Interstitial ordering on the pyrochlore lattice, with V₁, V₂, V₃ and V₄

The infinite pyrochlore lattice has sites (0,0,0), (1,1,0), (1,0,1), (0,1,1), repeated with periods (2,2,0), (2,0,2) and (0,2,2), with metric R² = x² + y² + z². Each site has an occupation n = 0 or 1, and H = Σ V nᵢnⱼ, counting each pair once, with couplings labelled by symmetry class. The particles model guest atoms in the octahedral sites of a spinel framework, ignoring any lower symmetry of the host.

class | R² | example | pairs per site
1 | 2 | (0,0,0) to (1,1,0) | 3
2 | 6 | (0,0,0) to (2,−1,1) | 6
3 | 8 | (0,0,0) to (−2,2,0), no site at its midpoint | 3
4 | 10 | (0,0,0) to (−3,1,0) | 6

Bound the least energy per site E₀ at each filling θ from 0 to 1/2, for (V₁, V₂, V₃, V₄) = (5, 2, 1, 1) and (5, 2, −2, −2).

With spatial averages θ = ⟨n⟩ and P = ⟨nᵢnⱼ⟩, the energy per site is E = 3V₁P₁ + 6V₂P₂ + 3V₃P₃ + 6V₄P₄. An inequality that holds in every state of a small cluster can be averaged over all the cluster's symmetry images. That makes it a linear constraint on these moments in any configuration, periodic or not. Below, a, b, c, … are the values on a cluster's sites, in order, and brackets give the classes of their pairs. Coexisting domains of two structures attain the chord between their points (θ, E). Kanamori's method proves a chord to be E₀ by writing E minus the chord as a sum of nonnegative terms.

For (5, 2, 1, 1), E = 15P₁ + 12P₂ + 3P₃ + 6P₄. A search of periodic cells suggests these structures, with moments (θ, P₁, P₂, P₃, P₄):
I: the empty lattice; (0, 0, 0, 0, 0); E = 0
II: particles only where 5x + 3y + z ≡ 2 mod 12 (12-site cell); (1/12, 0, 0, 0, 0); E = 0
III: particles only where 5x + 3y + z ≡ 2, 6 mod 12 (12-site cell); (1/6, 0, 0, 1/12, 0); E = 1/4
IV: particles only where x − y + z ≡ 2 mod 4 (4-site cell); (1/4, 0, 0, 1/4, 0); E = 3/4
V: particles only at (1,1,0), (1,0,1), (1,3,2), (1,1,4), with periods (2,0,2), (0,4,0), (−2,2,4) (12-site cell); (1/3, 1/18, 1/18, 1/4, 1/18); E = 31/12
VI: particles only at (1,1,0), (1,0,1), (1,3,2), (1,2,3), (1,1,4), with periods (2,0,2), (0,4,0), (−2,2,4) (12-site cell); (5/12, 1/9, 1/9, 1/3, 1/9); E = 14/3
VII: particles only where z ≡ 0 mod 2 (4-site cell); (1/2, 1/6, 1/6, 1/2, 1/6); E = 7

Chord I–II is exact, as E = 15P₁ + 12P₂ + 3P₃ + 6P₄ ≥ 0.
On the 12-site cluster a (1,1,0), b (2,2,0), c (1,0,1), d (0,1,1), e (3,2,1), f (2,3,1), g (2,0,2), k (3,1,2), l (0,2,2), m (1,3,2), o (2,1,3), p (1,2,3), add these lines, whose means follow the arrows:
  −(a + b + c + d + e + f + g + k + l + m + o + p) → −12θ
  ab + ac + ad + be + bf + cd + cg + dl + ef + ek + fm + gk + go + ko + lm + lp + mp + op → 18P₁
  ae + af + ag + al + bc + bd + bk + bm + ck + cl + co + dg + dm + dp + eg + em + eo + fk + fl + fp + gp + kp + lo + mo → 24P₂
  ak + am + bg + bl + ce + cp + df + do + ep + fo + gl + km → 12P₃
  ao + ap + bo + bp + cf + cm + de + dk + el + fg + gm + kl → 12P₄
Over 2¹² states the least sum is −1, so L₁ = 1 − 12θ + 18P₁ + 24P₂ + 12P₃ + 12P₄ ≥ 0.
Chord II–III is exact, as E − (3θ − 1/4) = (1/4)L₁ + (21/2)P₁ + 6P₂ + 3P₄ ≥ 0.
On the 8-site cluster a (1,1,0), b (2,2,0), c (1,0,1), d (0,1,1), e (2,3,1), f (2,0,2), g (3,1,2), k (1,2,3), add:
  −(a + b + c + d + e + f + g + k) → −8θ
  ab + ac + ad + be + cd + cf + fg → 7P₁
  ae + af + bc + bd + bg + cg + df + dk + eg + ek + fk + gk → 12P₂
  ag + bf + ck + de → 4P₃
  ak + bk + ce + dg + ef → 5P₄
Over 2⁸ states the least sum is −1, so L₂ = 1 − 8θ + 7P₁ + 12P₂ + 4P₃ + 5P₄ ≥ 0.
Chord III–IV is exact, as E − (6θ − 3/4) = (3/4)L₂ + (39/4)P₁ + 3P₂ + (9/4)P₄ ≥ 0.
On the tetrahedron a (3,−1,0), b (2,2,0), c (1,0,1), d (4,1,1) [ac, ad, bc, bd in class 2; ab, cd in 4], the integer N = a+b+c+d has ⟨N⟩ = 4θ and ⟨N²⟩ = 4θ + 8P₂ + 4P₄, so (N−1)(N−2) ≥ 0 gives L₃ = 1 − 4θ + 4P₂ + 2P₄ ≥ 0.
On the tetrahedron a (0,0,0), b (−3,1,0), c (−3,0,1), d (0,1,1) [ad, bc in 1; ab, ac, bd, cd in 4], N = a+b+c+d has ⟨N⟩ = 4θ and ⟨N²⟩ = 4θ + 4P₁ + 8P₄, so (N−1)(N−2) ≥ 0 gives L₄ = 1 − 4θ + 2P₁ + 4P₄ ≥ 0.
On the tetrahedron a (−1,−1,0), b (0,0,0), c (1,0,1), d (0,1,1) [ab, bc, bd, cd in 1; ac, ad in 2], N = a+b+c+d has ⟨N⟩ = 4θ and ⟨N²⟩ = 4θ + 8P₁ + 4P₂, so (N−1)(N−2) ≥ 0 gives L₅ = 1 − 4θ + 4P₁ + 2P₂ ≥ 0.
On a (1,1,0), b (2,2,0), c (1,0,1), d (0,1,1), e (3,2,1), f (2,3,1), g (2,0,2), k (3,1,2), add:
  −2(a + b + c + d + e + f + g + k) → −16θ
  ab + ac + ad + be + bf + cd + cg + ef + ek + gk → 10P₁
  ae + af + ag + bc + bd + bk + ck + dg + eg + fk → 10P₂
  ak + bg + ce + df → 4P₃
  cf + de + dk + fg → 4P₄
Over 2⁸ states the least sum is −3, so L₆ = 3 − 16θ + 10P₁ + 10P₂ + 4P₃ + 4P₄ ≥ 0.
Chord IV–V is exact, as E − (22θ − 19/4) = (1/3)L₃ + (7/12)L₄ + (19/12)L₅ + (3/4)L₆ ≥ 0.
On the sites of L₁, add:
  −4(a + b + c + d + e + f + g + k + l + m + o + p) → −48θ
  ab + ac + ad + be + bf + cd + cg + dl + ef + ek + fm + gk + go + ko + lm + lp + mp + op → 18P₁
  ae + af + ag + al + bc + bd + bk + bm + ck + cl + co + dg + dm + dp + eg + em + eo + fk + fl + fp + gp + kp + lo + mo → 24P₂
  ak + am + bg + bl + ce + cp + df + do + ep + fo + gl + km → 12P₃
  ao + ap + bo + bp + cf + cm + de + dk + el + fg + gm + kl → 12P₄
Over 2¹² states the least sum is −10, so L₇ = 5 − 24θ + 9P₁ + 12P₂ + 6P₃ + 6P₄ ≥ 0.
Chord V–VI is exact, as E − (25θ − 23/4) = (1/3)L₃ + (7/12)L₄ + (7/3)L₅ + (1/2)L₇ ≥ 0.
On the sites of L₆, add:
  −3(a + b + c + d + e + f + g + k) → −24θ
  ab + ac + ad + be + bf + cd + cg + ef + ek + gk → 10P₁
  ae + af + ag + bc + bd + bk + ck + dg + eg + fk → 10P₂
  ak + bg + ce + df → 4P₃
  cf + de + dk + fg → 4P₄
Over 2⁸ states the least sum is −6, so L₈ = 3 − 12θ + 5P₁ + 5P₂ + 2P₃ + 2P₄ ≥ 0.
Chord VI–VII is exact, as E − (28θ − 7) = (1/3)L₃ + (7/12)L₄ + (19/12)L₅ + (3/2)L₈ ≥ 0.

So at chemical potential μ the ground state has θ = 1/12 for 0 < μ < 3, θ = 1/6 for 3 < μ < 6, θ = 1/4 for 6 < μ < 22, θ = 1/3 for 22 < μ < 25 and θ = 5/12 for 25 < μ < 28. A linear program at fixed θ also bounds E₀, starting from the range that the one-site moment leaves each term alone (Fréchet's inequalities). The table gives its bound at the θ of II, III, IV, V, VI and VII as larger clusters are admitted, and the worst gap there, relative to the 2 by which VII beats a random arrangement with the same θ, which has E = 9.

θ | 1/12 | 1/6 | 1/4 | 1/3 | 5/12 | 1/2 | gap
each term alone (Fréchet) | 0 | 0 | 0 | 0 | 0 | 0 | 350%
plus L on ≤ 4 sites | 0 | 0 | 0 | 11/6 | 11/3 | 11/2 | 75%
plus L on ≤ 8 sites | 0 | 1/4 | 3/4 | 31/12 | 14/3 | 7 | 0
plus L on ≤ 12 sites | 0 | 1/4 | 3/4 | 31/12 | 14/3 | 7 | 0

For (5, 2, −2, −2), E = 15P₁ + 12P₂ − 6P₃ − 12P₄. The candidates are:
I: θ = 0, E = 0
IV: θ = 1/4, E = −3/2
VIII: particles only where z ≡ 0 mod 3 (12-site cell); (1/3, 1/9, 0, 1/9, 2/9); E = −5/3
IX: particles only at (1,0,−3), (−1,1,−2), (0,2,−2), (1,3,−2), (0,0,0), (1,1,0), (0,4,0), (1,5,0), (0,1,1), (1,4,1), (0,−1,3), (−1,0,3), (1,2,3), (0,3,3), (0,1,5), (0,2,6), with periods (2,−2,0), (4,4,0), (2,2,8) (32-site cell); (1/2, 5/24, 1/6, 7/24, 1/3); E = −5/8

On the tetrahedron a (4,0,0), b (1,1,0), c (2,2,0), d (1,0,1) [bc, bd in 1; cd in 2; ac in 3; ab, ad in 4], N = b+c+d−a has ⟨N⟩ = 2θ and ⟨N²⟩ = 4θ + 4P₁ + 2P₂ − 2P₃ − 4P₄, so N(N−1) ≥ 0 gives L₉ = θ + 2P₁ + P₂ − P₃ − 2P₄ ≥ 0.
Chord I–IV is exact, as E + 6θ = 6L₉ + 3P₁ + 6P₂ ≥ 0.
On a (1,1,0), b (2,2,0), c (1,0,1), d (0,1,1), e (2,0,2) [ab, ac, ad, cd, ce in 1; ae, bc, bd, de in 2; be in 3], N = a+b+c+d+e has ⟨N⟩ = 5θ and ⟨N²⟩ = 5θ + 10P₁ + 8P₂ + 2P₃, so (N−1)(N−2) ≥ 0 gives L₁₀ = 1 − 5θ + 5P₁ + 4P₂ + P₃ ≥ 0.
On a (4,0,0), b (1,1,0), c (2,2,0), d (1,0,1), e (2,3,1), f (2,0,2), g (2,1,3), add:
  2a + e + g → 4θ
  bc + ce + df + fg → 4P₁
  be + dg → 2P₂
  −(ac + af) − 2eg → −4P₃
  −(ab + ad + bg + cg + de + ef) → −6P₄
Over 2⁷ states the least sum is 0, so L₁₁ = 2θ + 2P₁ + P₂ − 2P₃ − 3P₄ ≥ 0.
Chord IV–VIII is exact, as E − (−2θ − 1) = 3L₉ + L₁₀ + 2L₁₁ + 3P₂ ≥ 0.
On (2,2,0), (1,0,1), (3,1,2) [all pairs in class 2], (a+b+c−1)(a+b+c−2) ≥ 0 gives L₁₂ = 1 − 3θ + 3P₂ ≥ 0.
On a (4,0,0), b (1,1,0), c (2,2,0), d (1,0,1), e (4,1,1) [ae, bc, bd in 1; cd, ce in 2; ac in 3; ab, ad, be, de in 4], N = b+c+d−a−e has ⟨N⟩ = θ and ⟨N²⟩ = 5θ + 6P₁ − 2P₃ − 8P₄, so N(N−1) ≥ 0 gives L₁₃ = 2θ + 3P₁ − P₃ − 4P₄ ≥ 0.
On a (4,0,0), b (1,1,0), c (2,2,0), d (1,0,1), e (2,0,2) [bc, bd, de in 1; be, cd in 2; ac, ae, ce in 3; ab, ad in 4], N = b+c+d+e−a has ⟨N⟩ = 3θ and ⟨N²⟩ = 5θ + 6P₁ + 4P₂ − 2P₃ − 4P₄, so (N−1)(N−2) ≥ 0 gives L₁₄ = 1 − 2θ + 3P₁ + 2P₂ − P₃ − 2P₄ ≥ 0.
On a (3,0,−1), b (1,1,0), c (2,2,0), d (1,0,1), e (0,1,1), f (3,2,1), g (2,3,1), k (2,0,2), l (3,1,2), m (0,2,2), o (1,3,2), p (1,2,3), add:
  2a − 2(d + f + k + l + p) − 3(e + g + m + o) − 4(b + c) → −28θ
  2bc + bd + be + cf + cg + de + dk + em + fg + fl + go + kl + mo + mp + op → 16P₁
  bf + bg + bk + bm + cd + ce + cl + co + dl + dm + ek + eo + ep + fk + fo + gl + gm + gp → 18P₂
  bl + bo + ck + cm − (ad + af) → 2P₃
  −(ak + al) → −2P₄
Over 2¹² states the least sum is −8, so L₁₅ = 4 − 14θ + 8P₁ + 9P₂ + P₃ − P₄ ≥ 0.
Chord VIII–IX is not proved: E − ((25/4)θ − 371/96) = (157/48)L₁₁ + (1/12)L₁₂ + (25/96)L₁₃ + (11/96)L₁₄ + (11/12)L₁₅ ≥ 0 falls 11/96 short, at moments (11/24, 1/6, 1/8, 1/4, 7/24) for which no structure was found.
So θ = 1/4 for −6 < μ < −2. This leaves out the structures next to an unproved chord. At θ = 1/2 the linear program's bound, with Fréchet's inequalities always kept, drops from −5/8 to −5/6 without L₁₁, −36/47 without L₁₂, −3/4 without L₁₃ and −26/35 without L₁₄. No other single L matters there.

The searches whose results were kept took 2 s.